Completing the square for a quadratic-plus-quartic potential on the line

(a) A particle on the line has H = −d²/dx² + V with V = 4x⁴ − x² (ħ²/2m = 1). E₀ is its lowest energy. Bound E₀ from below by factorizing H, and from above by a trial state.
(b) E₀ is its lowest energy among odd states. The rest is as in (a).

Bounds are rounded outwards (lower ones down, upper ones up). Gaps, and the percentages by which bounds miss, come from the rounded numbers as printed.

(a) The ground state has no node, so work among even states. By symmetry all formulas are written for x > 0.

For real W(x), integrating ‖ψ′ + Wψ‖² by parts gives H = A†A + U, with A = d/dx + W and U = V + W′ − W² (W(0) = 0 leaves no boundary term). As A†A ≥ 0, E₀ ≥ inf U, and a number lies under U if the difference can be written with no negative term.

With W = ax, U = 4x⁴ − (a² + 1)x² + a, and inf U is largest near a = 1.38. For W = 3x/2,
  W′ = 3/2 and W² = 9x²/4
  U = 4x⁴ − 13x²/4 + 3/2
  U − 5/6 = 4x⁴ − 13x²/4 + 2/3 = 4(x² − 13/32)² + 5/768 ≥ 0
so E₀ ≥ 5/6 > 0.8333.

With W = bx² + ax, U = (4 − b²)x⁴ − 2abx³ − (a² + 1)x² + 2bx + a, and inf U is largest near a = 1.24 and b = 0.805. For W = 7x²/8 + 5x/4,
  W′ = 7x/4 + 5/4 and W² = 49x⁴/64 + 35x³/16 + 25x²/16
  U = 207x⁴/64 − 35x³/16 − 41x²/16 + 7x/4 + 5/4
  U − 6/5 = (x − 4/5)²(207x²/64 + 239x/80 + 11/200) + (37/400)(x − 2/5)² ≥ 0
so E₀ ≥ 6/5 = 1.2.

Upper bound. The mean energy of any trial state is at least E₀. The state ψ = e^(−ax²/2) has ⟨xⁿ⁺²⟩/⟨xⁿ⟩ = (n + 1)/(2a), and kinetic energy a/2. So ⟨H⟩ = a/2 + 3/a² − 1/(2a), which has a minimum near a = 2.14, and a = 2 gives E₀ ≤ 1 + 3/4 − 1/4 = 3/2 = 1.5.

A more flexible state does better. Take ψ = (1 + 7x²/6)φ with φ = e^(−7x²/4), so that ψ′/φ = −49x³/12 − 7x/6. Averaging over the normalized φ², ⟨xⁿ⁺²⟩/⟨xⁿ⟩ = (n + 1)/7, so ⟨x²⟩ = 1/7, ⟨x⁴⟩ = 3/49, ⟨x⁶⟩ = 15/343 and ⟨x⁸⟩ = 15/343. Then
  norm = ⟨49x⁴/36 + 7x²/3 + 1⟩ = 1/12 + 1/3 + 1 = 17/12
  kinetic = ⟨2401x⁶/144 + 343x⁴/36 + 49x²/36⟩ = 35/48 + 7/12 + 7/36 = 217/144
  potential = ⟨49x⁸/9 + 287x⁶/36 + 5x⁴/3 − x²⟩ = 5/21 + 205/588 + 5/49 − 1/7 = 107/196
and E₀ ≤ (217/144 + 107/196)/(17/12) = 14485/9996 < 1.4491.

So 1.2000 ≤ E₀ ≤ 1.4491, a gap of 16% of the zero-point energy (1.51). Numerically (uncertified) E₀ ≈ 1.44598. On the same scale the lower bounds 0.8333 and 1.2000 miss it by 41% and 16%, and the upper bounds 1.5000 and 1.4491 by 3.6% and 0.21%. In the numerical state, and for the last W, ⟨A†A⟩ makes up 3% of E₀ − 6/5 and ⟨U − 6/5⟩ the other 97%.

(b) Writing ψ = xf(|x|) makes f a radial function in 3 dimensions, with ∇²f = f″ + 2f′/x and weight x². Below, x stands for |x|.

For real W(x), integrating ‖f′ + Wf‖² by parts gives H = A†A + U, with A = d/dx + W and U = V + div W − W², where div W = W′ + 2W/x (it is enough to treat f that vanish near x = 0).

With W = ax, U = 4x⁴ − (a² + 1)x² + 3a, and inf U is largest near a = 2.14. For W = 2x,
  div W = 6 and W² = 4x²
  U = 4x⁴ − 5x² + 6
  U − 71/16 = 4x⁴ − 5x² + 25/16 = 4(x² − 5/8)² ≥ 0
so E₀ ≥ 71/16 = 4.4375.

With W = bx² + a, U = (4 − b²)x⁴ − (2ab + 1)x² + 4bx − a² + 2a/x, and inf U is largest near a = 0.668 and b = 1.94. For W = 23x²/12 + 2/3,
  div W = 23x/3 + 4/(3x) and W² = 529x⁴/144 + 23x²/9 + 4/9
  U = 47x⁴/144 − 32x²/9 + 23x/3 − 4/9 + 4/(3x)
  x(U − 41/8) = 47x⁵/144 − 32x³/9 + 23x²/3 − 401x/72 + 4/3 = (x − 3/5)²[(x − 3/2)²(47x/144 + 329/240) + 2521x/14400 + 4781/8000] + 37x/18000 + 293/37500 ≥ 0
so E₀ ≥ 41/8 = 5.125.

With W = kx² + bx + a, U = (4 − k²)x⁴ − 2bkx³ − (2ak + b² + 1)x² + (4k − 2ab)x + 3b − a² + 2a/x, and inf U is largest near a = 0.229, b = 0.859 and k = 1.47. For W = 17x²/12 + 11x/12 + 5/24,
  div W = 17x/3 + 11/4 + 5/(12x) and W² = 289x⁴/144 + 187x³/72 + 103x²/72 + 55x/144 + 25/576
  U = 287x⁴/144 − 187x³/72 − 175x²/72 + 761x/144 + 1559/576 + 5/(12x)
  x(U − 107/20) = 287x⁵/144 − 187x⁴/72 − 175x³/72 + 761x²/144 − 7613x/2880 + 5/12 = (x − 2/5)²[(x − 1)²(287x/144 + 59/60) + 2(x − 9/10)² + 79x/3600 + 1/2000] + 571x/72000 + 1/18750 ≥ 0
so E₀ ≥ 107/20 = 5.35.

Upper bound. The state f = e^(−ax²/2) has ⟨xⁿ⁺²⟩/⟨xⁿ⟩ = (n + 3)/(2a), and kinetic energy 3a/2. So ⟨H⟩ = 3a/2 + 15/a² − 3/(2a), which has a minimum near a = 2.59, and a = 5/2 gives E₀ ≤ 15/4 + 12/5 − 3/5 = 111/20 = 5.55.

A more flexible state does better. Take f = (1 + 5x²/4)φ with φ = e^(−15x²/8), so that f′/φ = −75x³/16 − 5x/4. Averaging over the normalized φ², ⟨xⁿ⁺²⟩/⟨xⁿ⟩ = 2(n + 3)/15, so ⟨x²⟩ = 2/5, ⟨x⁴⟩ = 4/15, ⟨x⁶⟩ = 56/225 and ⟨x⁸⟩ = 112/375. Then
  norm = ⟨25x⁴/16 + 5x²/2 + 1⟩ = 5/12 + 1 + 1 = 29/12
  kinetic = ⟨5625x⁶/256 + 375x⁴/32 + 25x²/16⟩ = 175/32 + 25/8 + 5/8 = 295/32
  potential = ⟨25x⁸/4 + 135x⁶/16 + 3x⁴/2 − x²⟩ = 28/15 + 21/10 + 2/5 − 2/5 = 119/30
and E₀ ≤ (295/32 + 119/30)/(29/12) = 6329/1160 < 5.4561.

So 5.3500 ≤ E₀ ≤ 5.4561, a gap of 1.9% of the height above the bottom of the well (5.51). Numerically (uncertified) E₀ ≈ 5.44869. On the same scale the lower bounds 4.4375, 5.1250 and 5.3500 miss it by 18%, 5.9% and 1.8%, and the upper bounds 5.5500 and 5.4561 by 1.8% and 0.13%. In the numerical state, and for the last W, ⟨A†A⟩ makes up 2% of E₀ − 107/20 and ⟨U − 107/20⟩ the other 98%.